Bounds on the spin states of two spin-1 ions joined by a ligand at 120°

The cluster has six orbitals and eight electrons, with model parameters in eV:
- ions A and B: orbitals d₁ and d₂ at ε = −9; U = 8, J = 1
- ligand L: orbitals x and y at ε = −6; U = 3, J = 0.6
Each atom has Σ εᵢnᵢ + U Σ nᵢ↑nᵢ↓, plus Kanamori's (U − 5J/2)nᵢnⱼ − 2J Sᵢ·Sⱼ + J(c†ᵢ↑c†ᵢ↓cⱼ↓cⱼ↑ + h.c.) for each pair of its orbitals. The hopping −t Σσ (c†ᵢσ cⱼσ + h.c.) has t = 0.87 for A(d₁)–L(x); t = −0.87 for B(d₁)–L(x); t = 0.5 for A(d₁)–L(y) and B(d₁)–L(y).

E(S) is this finite model's lowest energy with total spin S, measured from −38 eV, the rounded minimum without hopping. Which spin is lowest, and how much of the Hilbert space does a proof need?

Bounds are rounded outwards (lower ones down, upper ones up, after a tiny safety margin that can shift even round values). Differences and percentages come from the printed numbers.

Write n(s) for an atom with n electrons and spin s. The atomic multiplets used below are
- A and B: 1(1/2) at −9; 2(1) at −13; 2(0) at −11; 3(1/2) at −8
- L: 2(1) at −10.8; 2(0) at −9.6 and −8.4; 3(1/2) at −12; 4(0) at −12

Sort the states of spin S into classes by the multiplet on each atom, merging classes that differ by a symmetry of the bond pattern. If a state's parts have lengths xₖ, then ⟨H⟩ ≥ Σ fₖxₖ² − 2Σ τₖₗxₖxₗ, where fₖ is class k's atomic energy and τₖₗ, for l < k, is the norm of the hopping between two classes. So this comparison matrix's lowest eigenvalue bounds E(S) from below. H also conserves the parity of the electron count in each of {A(d₁), L(x), L(y), B(d₁)}, A(d₂) and B(d₂), so each parity sector can have its own matrix, and E(S) is at least the least of their bounds. Numerically a lowest state lies in (even, odd, odd) for S = 0, 1 and 2. There the matrix has eight classes for S = 0, eight classes for S = 1 and three classes for S = 2.

class | A L B | f | τ to earlier rows, S = 0 | τ to earlier rows, S = 1 | τ to earlier rows, S = 2 | x² at the bound, S = 0 | true weight
1 | 2(1) 4(0) 2(1) | 0 | – | – | – | 0.921 | 0.929
2 | 2(1) 4(0) 2(0) | 2 | no such state | – | no such state | – | –
3 | 2(0) 4(0) 2(0) | 4 | – | no such state | no such state | 0.00002 | <10⁻⁵
4 | 3(1/2) 3(1/2) 2(1) | 5 | 1.42 to 1 | 1.42 to 1, 1.00 to 2 | 1.42 to 1 | 0.075 | 0.070
5 | 3(1/2) 3(1/2) 2(0) | 7 | 1.42 to 3 | 1.00 to 2 | no such state | 0.0001 | 0.00002
6 | 3(1/2) 4(0) 1(1/2) | 9 | 1.23 to 4, 0.710 to 5 | 1.23 to 4, 0.710 to 5 | no such state | 0.002 | 0.0003
7 | 3(1/2) 2(1) 3(1/2) | 11.2 | 0.710 to 4, 1.23 to 5 | 1.23 to 4, 1.00 to 5 | 1.42 to 4 | 0.0003 | 0.0002
8 | 3(1/2) 2(0) 3(1/2) | 12.4 | 1.23 to 4, 0.710 to 5 | 1.23 to 4, 0.710 to 5 | no such state | 0.0007 | 0.0007
9 | 3(1/2) 2(0) 3(1/2) | 13.6 | 1.23 to 4, 0.710 to 5 | 1.23 to 4, 0.710 to 5 | no such state | 0.0006 | 0.0002

With their entries unrounded, the matrices' lowest eigenvalues are at least −0.4058, −0.4528 and −0.3864. Next, keep all states below a cut in f. Alone they give an upper bound. Keeping their coupling to the rest, whose own block is replaced by floors from its comparison matrix, gives a lower bound. For S = 0 the cuts keep 1, 1, 13, 50 and 66 of 105 states. The last row is a verified diagonalization, and the others took 0.3 s in all.

method | E(0) | E(1) | E(2)
classes by charge alone | ≥ −0.7853 | ≥ −0.6044 | ≥ −0.3906
classes by multiplet | ≥ −0.4121 | ≥ −0.4963 | ≥ −0.3906
classes by multiplet and parity | ≥ −0.4058 | ≥ −0.4528 | ≥ −0.3864
cut at 1 eV | [−0.406, 0.001] | [−0.453, 0.001] | [−0.387, 0.001]
cut at 3 eV | [−0.406, 0.001] | [−0.453, 0.001] | [−0.387, 0.001]
cut at 6 eV | [−0.4058, −0.3746] | [−0.3885, −0.3746] | [−0.3834, −0.3746]
cut at 10 eV | [−0.3898, −0.3774] | [−0.3877, −0.3765] | [−0.3834, −0.3746]
cut at 16 eV | [−0.3898, −0.3897] | [−0.3877, −0.3876] | [−0.3834, −0.3833]
all states | [−0.38972, −0.38971] | [−0.38762, −0.38761] | [−0.38340, −0.38339]

For S = 0 the multiplet bound in the sector shown misses the last row's upper end by 0.01609 eV, or 4.1% of |E(0)|, which measures the gain from hopping. Making the true state's couplings between classes all negative changes nothing, so the slack comes from its parts not attaining the norms and floors. The ground state is a singlet, and the triplet is 2.09 to 2.11 meV higher. Given its upper bound, the rows down to the cut at 6 eV already exclude the other spins shown. Comparing the bounds by multiplet and parity with each other would wrongly favour S = 1. Successive intervals from S = 0 are in the ratio 1 : 2.01, where a Heisenberg coupling gives 1 : 2 and pure double exchange gives equal ones.

With every hopping scaled, the bound by multiplet and parity and a numerical eigenvector give these brackets.

factor | E(0) | E(1) | E(2) | width/|E(0)|
0.25 | [−0.02519, −0.02511] | [−0.02538, −0.02510] | [−0.02511, −0.02508] | 0.32%
0.5 | [−0.1009, −0.0998] | [−0.1039, −0.0996] | [−0.09960, −0.09937] | 1.1%
1.5 | [−0.920, −0.846] | [−1.128, −0.837] | [−0.831, −0.818] | 8.7%
2 | [−1.642, −1.441] | [−2.139, −1.418] | [−1.399, −1.370] | 14%